A metal ion with 11 nuclei, in a field

An electron spin 1/2 has H = 200 Sᶻ + Σ A S·I (model values, MHz) with 1 × ⁵¹V (I = 7/2, A = 24), 4 × ¹⁴N (I = 1, A = 20), 2 × ³¹P (I = 1/2, A = 10) and 4 × ¹H (I = 1/2, A = −3). Bound the lowest energy E at M = Sᶻ + Σ Iᶻ = −4, 0 and 8.

Bounds are rounded outwards (lower ones down, upper ones up), and the pieces' minima and the coefficients in Hψ/ψ are rounded down. Gains and percentages come from the printed bounds.

A star of bonds has no sign problem, so by Perron–Frobenius each group's total spin K is maximal in the lowest state, K = (7/2, 4, 1, 2). Give each a piece A S·K + βSᶻ − μm, with m = Sᶻ + Kᶻ. These sum to H − μM if Σβ = 200 + 3μ, and then E ≥ μM + the sum of their minima. Their lower Breit–Rabi levels are −A/4 − μm − ½√(A²(K+½)² + 2Aβm + β²), or AK/2 ± β/2 − μm in the stretched states m = ±(K+½). With μ = 0, β = (92, 76, 32, 0) gives E ≥ −93.932 − 83.288 − 22.306 − 3.000 = −202.526 at every M.

Barta's bound is E ≥ min Hψ/ψ for any ψ > 0, with the off-diagonal elements made negative. View a group as 2K qubits with n up, and take ψ = Π zⁿ. To the diagonal energy, flip-flops add −Σ|A|z(2K − n)/2 with the electron up, and −Σ|A|n/(2z) with it down.

M = −4. The basis state Sᶻ = −1/2, Kᶻ = (7/2, −4, −1, −2) gives E ≤ −(200 + 24×7/2 − 20×4 − 10×1 + 3×2)/2 = −100. With μ = −8.4 the minima are:
  A = 24, β = 83, at m = 0: −6 − ½√(96² + 83²) ≥ −69.453
  A = 20, β = 90, at m = −3/2: −5 − 12.6 − ½√(90² − 5400 + 90²) ≥ −69.562
  A = 10, β = 15, at m = −1/2: −2.5 − 4.2 − ½√(15² − 150 + 15²) ≥ −15.361
  A = −3, β = −13.2, at m = −5/2 (stretched): −3 + 6.6 − 21 ≥ −17.400
So E ≥ −69.453 − 69.562 − 15.361 − 17.400 + 33.6 = −138.176. With z = (1.3, 0.9, 1, 1), Hψ/ψ is at least:
  electron up, Σn = 6: −181.2 + 27.6n₁ + 19n₂ + 10n₃, least at (0, 0, 2, 4): −161.2
  electron down, Σn = 7: −16 − 21.231n₁ − 21.112n₂ − 10n₃, least at (7, 0, 0, 0): −164.617
So E ≥ −164.617 by Barta. Diagonalizing 135 states certifies [−129.953, −129.952], with ⟨Kᶻ⟩ ≈ (0.06, −0.87, −0.85, −1.99).

M = 0. The basis state Sᶻ = −1/2, Kᶻ = (7/2, 0, −1, −2) gives E ≤ −(200 + 24×7/2 − 10×1 + 3×2)/2 = −140. With μ = −6.5 the minima are:
  A = 24, β = 78.5, at m = 2: −6 + 13 − ½√(96² + 7536 + 78.5²) ≥ −68.688
  A = 20, β = 92, at m = 1/2: −5 + 3.25 − ½√(90² + 1840 + 92²) ≥ −69.581
  A = 10, β = 21, at m = −1/2: −2.5 − 3.25 − ½√(15² − 210 + 21²) ≥ −16.428
  A = −3, β = −11, at m = −5/2 (stretched): −3 + 5.5 − 16.25 ≥ −13.750
So E ≥ −68.688 − 69.581 − 16.428 − 13.750 = −168.447. With z = (2.1, 2.1, 1, 1), Hψ/ψ is at least:
  electron up, Σn = 10: −344.4 + 37.2n₁ + 31n₂ + 10n₃, least at (0, 4, 2, 4): −200.4
  electron down, Σn = 11: −16 − 17.715n₁ − 14.762n₂ − 10n₃, least at (7, 4, 0, 0): −199.053
So E ≥ −200.4 by Barta. Diagonalizing 212 states certifies [−160.7293, −160.7292], with ⟨Kᶻ⟩ ≈ (1.81, 1.33, −0.74, −1.99).

M = 8. The basis state Sᶻ = −1/2, Kᶻ = (7/2, 4, 1, 0) gives E ≤ −(200 + 24×7/2 + 20×4 + 10×1)/2 = −187. With μ = 1.4 the minima are:
  A = 24, β = 85, at m = 3: −6 − 4.2 − ½√(96² + 12240 + 85²) ≥ −94.878
  A = 20, β = 70, at m = 7/2: −5 − 4.9 − ½√(90² + 9800 + 70²) ≥ −85.399
  A = 10, β = 30, at m = 1/2: −2.5 − 0.7 − ½√(15² + 300 + 30²) ≥ −22.075
  A = −3, β = 19.2, at m = −1/2: 0.75 + 0.7 − ½√(7.5² + 57.6 + 19.2²) ≥ −9.533
So E ≥ −94.878 − 85.399 − 22.075 − 9.533 + 11.2 = −200.685. With z = (9.74, 11.9, 24.8, 87), Hψ/ψ is at least:
  electron up, Σn = 18: −2524.16 + 128.88n₁ + 129n₂ + 129n₃ + 129n₄, least at (7, 8, 2, 1): −203
  electron down, Σn = 19: −16 − 13.233n₁ − 10.841n₂ − 5.202n₃ + 1.482n₄, least at (7, 8, 2, 2): −202.799
So E ≥ −203 by Barta. Diagonalizing 29 states certifies [−192.1070, −192.1069], with ⟨Kᶻ⟩ ≈ (3.49, 3.99, 1.00, 0.003).

Each bound's distance from the upper end of E's enclosure, relative to that end's gain below the basis state. The last two bounds optimize a log ψ that is quadratic in the n's:
M | gain | pieces | Barta | quadratic, lower | quadratic, upper
−4 | 29.952 | 27% | 116% | −130.049 (0.32%) | −129.952 (<0.01%)
0 | 20.7292 | 37% | 191% | −161.04 (1.5%) | −160.7276 (<0.01%)
8 | 5.1069 | 168% | 213% | −192.32 (4.2%) | −192.1069 (<0.01%)